A waveguide of width 3 with three bulges

x | 0 | 6 | 9 | 12 | 14 | 16 | 18 | 24 | 28
ceiling | 3 | 4 | 3 | 4 | 6 | 5 | 3 | 4 | 3
floor | 0 | 0 | 0 | 0 | 0 | 0 | 0 | 0 | 0

Two hard walls run straight between these heights, and level beyond them. Bound the eigenvalues λₙ of −∇² below the continuum.

Bounds are rounded outwards (lower ones down, upper ones up), and all levels with the potential V are rounded down. Gaps and percentages come from the printed numbers.

The continuum's edge is π²/9 = 1.096623. A cross-section of width w costs at least V = π²/w², so the lowest level of −f″ + Vf is a lower bound. Trial states f(x) times the local transverse ground state instead see W = V + (π²(a² + ab + b²)/3 + (a − b)²/4)/w², where a and b are the floor's and ceiling's slopes. So every level of −f″ + Wf is an upper bound (Born–Huang).

x | w | a, b | Ww²
0 to 6 | 3 to 4 | 0, 1/6 | 109π²/108 + 1/144 = 9.968
6 to 9 | 4 to 3 | 0, −1/3 | 28π²/27 + 1/36 = 10.26
9 to 12 | 3 to 4 | 0, 1/3 | 28π²/27 + 1/36 = 10.26
12 to 14 | 4 to 6 | 0, 1 | 4π²/3 + 1/4 = 13.41
14 to 16 | 6 to 5 | 0, −1/2 | 13π²/12 + 1/16 = 10.75
16 to 18 | 5 to 3 | 0, −1 | 4π²/3 + 1/4 = 13.41
18 to 24 | 3 to 4 | 0, 1/6 | 109π²/108 + 1/144 = 9.968
24 to 28 | 4 to 3 | 0, −1/4 | 49π²/48 + 1/64 = 10.09

At the energy edge − κ², the solution that decays on the left starts with f′/f = κ. By Sturm, a level lies lower exactly if f has a node or ends with f′/f < −κ. In unit steps, integrate with each step's least V at κ = 0.81, and with its largest W at κ = 0.64. The integration carries unrounded values.

to x | w there | least V | f′/f | largest W | f′/f
1 | 19/6 | 0.984 | 0.753 | 1.108 | 0.646
2 | 10/3 | 0.888 | 0.690 | 0.994 | 0.583
3 | 7/2 | 0.806 | 0.629 | 0.897 | 0.504
4 | 11/3 | 0.734 | 0.570 | 0.814 | 0.422
5 | 23/6 | 0.672 | 0.513 | 0.741 | 0.336
6 | 4 | 0.617 | 0.458 | 0.678 | 0.245
7 | 11/3 | 0.617 | 0.436 | 0.763 | 0.258
8 | 10/3 | 0.734 | 0.503 | 0.924 | 0.385
9 | 3 | 0.888 | 0.621 | 1.140 | 0.584
10 | 10/3 | 0.888 | 0.656 | 1.140 | 0.649
11 | 11/3 | 0.734 | 0.578 | 0.924 | 0.542
12 | 4 | 0.617 | 0.482 | 0.763 | 0.403
13 | 5 | 0.395 | 0.292 | 0.838 | 0.395
14 | 6 | 0.274 | 0.089 | 0.536 | 0.167
15 | 11/2 | 0.274 | −0.080 | 0.356 | −0.174
16 | 5 | 0.326 | −0.217 | 0.430 | −0.562
17 | 4 | 0.395 | −0.338 | 0.838 | −0.901
18 | 3 | 0.617 | −0.252 | 1.490 | −0.929
19 | 19/6 | 0.984 | 0.268 | 1.108 | −3.057
20 | 10/3 | 0.888 | 0.534 | 0.994 | node
21 | 7/2 | 0.806 | 0.582 | 0.897 | –
22 | 11/3 | 0.734 | 0.555 | 0.814 | –
23 | 23/6 | 0.672 | 0.508 | 0.741 | –
24 | 4 | 0.617 | 0.456 | 0.678 | –
25 | 15/4 | 0.617 | 0.435 | 0.718 | –
26 | 7/2 | 0.702 | 0.482 | 0.824 | –
27 | 13/4 | 0.806 | 0.565 | 0.955 | –
28 | 3 | 0.934 | 0.666 | 1.121 | –

The first ends above −0.81 with no node, so no level is below 0.4405. The second has a node, so λ₁ ≤ 0.6871. These and finer steps give these levels, where with V only the first is a bound:

step | levels with V | with W
1 | 0.4557, 0.7488, 0.7670, 0.8330, 1.0053, 1.0576 | 0.6849, 0.8556, 0.8776, 1.0817
1/4 | 0.4934, 0.7846, 0.7976, 0.8870, 1.0459, 1.0855 | 0.6129, 0.8210, 0.8381, 1.0134, 1.0862
1/32 | 0.5062, 0.7944, 0.8077, 0.9050, 1.0570, 1.09199 | 0.5957, 0.8117, 0.8275, 0.9925, 1.0774

Cutting off a lead 1.5 widths down with a Robin wall of coefficient κ leaves a tail that costs at least its threshold minus κ². So λₙ is at least the smaller of that and the cut region's n-th level, which finite elements bound by Lehmann–Goerisch. The same functions, with tails that decay at the rate κ, give upper bounds. Binding is the edge minus the upper bound.

n | κ | lower | upper | binding/edge | gap/binding
1 | 0.7305 | 0.562796 | 0.562798 | 48.7% | 0.00037%
2 | 0.5384 | 0.806688 | 0.806690 | 26.4% | 0.00069%
3 | 0.5246 | 0.821309 | 0.821310 | 25.1% | 0.00036%
4 | 0.371 | 0.958876 | 0.958882 | 12.6% | 0.0044%
5 | 0.171 | 1.06736 | 1.06737 | 2.67% | 0.034%

Neumann cuts at x = 0 and 28 leave level 6 at or above 1.099, so exactly five levels lie below the edge. Of the binding energies of the first five, in steps of 1/32, V gives 111%, 104%, 105%, 139% and 135%, and W gives 94%, 98%, 98%, 76% and 66%. The stepped V also has one spurious level.